Completing the square for a well between two plateaus

(a) A particle on the line has H = −d²/dx² + V with V = 4 tanh⁴x − 2 tanh²x + (1/4) tanh x (ħ²/2m = 1). E₀ is its lowest energy. Bound E₀ from below by factorizing H, and from above by a trial state.
(b) As in (a), with V = 4 tanh⁴x − 4 tanh²x + (1/4) tanh x.

Bounds are rounded outwards (lower ones down, upper ones up). Gaps, and the percentages by which bounds miss, come from the rounded numbers as printed.

(a) Put t = tanh x ∈ (−1, 1), so that t′ = 1 − t² and V = 4t⁴ − 2t² + t/4, which tends to 7/4 on the left and 9/4 on the right.

For real W(x), integrating ‖ψ′ + Wψ‖² by parts gives H = A†A + U, with A = d/dx + W and U = V + W′ − W². As A†A ≥ 0, E₀ ≥ inf U, and a number lies under U if the difference can be written with no negative term.

With W = at³, U = −a²t⁶ + (4 − 3a)t⁴ + (3a − 2)t² + t/4, and inf U is largest near a = 1.33. For W = t³,
  W′ = 3t² − 3t⁴ and W² = t⁶
  U = −t⁶ + t⁴ + t² + t/4
  U + 1/40 = −t⁶ + t⁴ + t² + t/4 + 1/40 = (5/8)(t + 1/5)² + t⁴(t + 1)(1 − t) + 3t²/8 ≥ 0
so E₀ ≥ −1/40 = −0.025.

With W = bt³ + at, U = −b²t⁶ + (−2ab − 3b + 4)t⁴ + (−a² − a + 3b − 2)t² + t/4 + a, and inf U is largest near a = 0.384 and b = 0.825. For W = 4t³/5 + 2t/5,
  W′ = −12t⁴/5 + 2t² + 2/5 and W² = 16t⁶/25 + 16t⁴/25 + 4t²/25
  U = −16t⁶/25 + 24t⁴/25 − 4t²/25 + t/4 + 2/5
  U − 7/25 = −16t⁶/25 + 24t⁴/25 − 4t²/25 + t/4 + 3/25 = (t + 1/2)²[(16/25)(t + 1)(1 − t)(t − 1/2)² + 3/40] + (1/8)(t + 7/10)² ≥ 0
so E₀ ≥ 7/25 = 0.28.

With W = kt³ + bt + a, U = −k²t⁶ + (−2bk − 3k + 4)t⁴ − 2akt³ + (−b² − b + 3k − 2)t² + (1/4 − 2ab)t + b − a², and inf U is largest near a = 0.0983, b = 0.464 and k = 0.808. For W = 4t³/5 + 23t/50 + 21/200,
  W′ = −12t⁴/5 + 97t²/50 + 23/50 and W² = 16t⁶/25 + 92t⁴/125 + 21t³/125 + 529t²/2500 + 483t/5000 + 441/40000
  U = −16t⁶/25 + 108t⁴/125 − 21t³/125 − 679t²/2500 + 767t/5000 + 17959/40000
  U − 11/30 = (t + 1/2)²[(1 − t)[(t + 1)[(2/5)(t − 4/5)² + 6t²/25] + 9/125] + 1/1250] + (39/2500)(t + 1/12)² ≥ 0
so E₀ ≥ 11/30 > 0.366.

Upper bound. The mean energy of any trial state is at least E₀. Take ψ = φ = e^(−x/6) sech x, so that ψ′/φ = −t − 1/6. Averaging over the normalized φ², (n + 2)⟨tⁿ⁺¹⟩ = n⟨tⁿ⁻¹⟩ − (1/3)⟨tⁿ⟩, so ⟨t⟩ = −1/6, ⟨t²⟩ = 19/54 and ⟨t⁴⟩ = 425/1944. Then
  kinetic = ⟨t² + t/3 + 1/36⟩ = 19/54 − 1/18 + 1/36 = 35/108
  potential = ⟨4t⁴ − 2t² + t/4⟩ = 425/486 − 19/27 − 1/24 = 251/1944
and E₀ ≤ 35/108 + 251/1944 = 881/1944 < 0.454.

So 0.366 ≤ E₀ ≤ 0.454, a gap of 11% of the zero-point energy (0.814). Numerically (uncertified) E₀ ≈ 0.4353. On the same scale the lower bounds −0.025, 0.280 and 0.366 miss it by 57%, 19% and 8.5%, and the upper by 2.3%. In the numerical state, and for the last W, ⟨A†A⟩ makes up 1% of E₀ − 11/30 and ⟨U − 11/30⟩ the other 99%.

(b) Put t = tanh x ∈ (−1, 1), so that t′ = 1 − t² and V = 4t⁴ − 4t² + t/4, which tends to −1/4 on the left and 1/4 on the right.

With W = at³, U = −a²t⁶ + (4 − 3a)t⁴ + (3a − 4)t² + t/4, and inf U is largest near a = 0.692. For W = 3t³/4,
  W′ = 9t²/4 − 9t⁴/4 and W² = 9t⁶/16
  U = −9t⁶/16 + 7t⁴/4 − 7t²/4 + t/4
  U + 13/16 = −9t⁶/16 + 7t⁴/4 − 7t²/4 + t/4 + 13/16 = (t + 1)[(t + 1)[(1 − t)²[(9/16)(t + 1)(1 − t) + 1/16] + 1/16] + 1/8] ≥ 0
so E₀ ≥ −13/16 > −0.813.

With W = bt³ + at, U = −b²t⁶ + (−2ab − 3b + 4)t⁴ + (−a² − a + 3b − 4)t² + t/4 + a, and inf U is largest near a = −0.430 and b = 1.04. For W = t³ − 3t/8,
  W′ = −3t⁴ + 27t²/8 − 3/8 and W² = t⁶ − 3t⁴/4 + 9t²/64
  U = −t⁶ + 7t⁴/4 − 49t²/64 + t/4 − 3/8
  U + 41/64 = −t⁶ + 7t⁴/4 − 49t²/64 + t/4 + 17/64 = (t + 1)[(t + 5/8)²[(1 − t)[(t − 5/8)² + 1/32] + 5/128] + (251t/4096 + 701/8192)] ≥ 0
so E₀ ≥ −41/64 > −0.641.

With W = kt³ + bt + a, U = −k²t⁶ + (−2bk − 3k + 4)t⁴ − 2akt³ + (−b² − b + 3k − 4)t² + (1/4 − 2ab)t + b − a², and inf U is largest near a = 0.171, b = −0.283 and k = 1.02. For W = t³ − 4t/15 + 1/6,
  W′ = −3t⁴ + 49t²/15 − 4/15 and W² = t⁶ − 8t⁴/15 + t³/3 + 16t²/225 − 4t/45 + 1/36
  U = −t⁶ + 23t⁴/15 − t³/3 − 181t²/225 + 61t/180 − 53/180
  U + 257/450 = (t + 1)[(1 − t)[(t² − 2/5)² + (4/15)(t + 5/8)² + 1/144] + 1/180] ≥ 0
so E₀ ≥ −257/450 > −0.572.

Upper bound. Take ψ = φ = e^(−x/4) (sech x)^(1/2), so that ψ′/φ = −t/2 − 1/4. Averaging over the normalized φ², (n + 1)⟨tⁿ⁺¹⟩ = n⟨tⁿ⁻¹⟩ − (1/2)⟨tⁿ⟩, so ⟨t⟩ = −1/2, ⟨t²⟩ = 5/8 and ⟨t⁴⟩ = 67/128. Then
  kinetic = ⟨t²/4 + t/4 + 1/16⟩ = 5/32 − 1/8 + 1/16 = 3/32
  potential = ⟨4t⁴ − 4t² + t/4⟩ = 67/32 − 5/2 − 1/8 = −17/32
and E₀ ≤ 3/32 − 17/32 = −7/16 < −0.437.

So −0.572 ≤ E₀ ≤ −0.437, a gap of 59% of the binding energy (0.228 below the continuum at −1/4). Numerically (uncertified) E₀ ≈ −0.4778. On the same scale the lower bounds −0.813, −0.641 and −0.572 miss it by 147%, 72% and 41%, and the upper by 18%. In the numerical state, and for the last W, ⟨A†A⟩ makes up 13% of E₀ + 257/450 and ⟨U + 257/450⟩ the other 87%.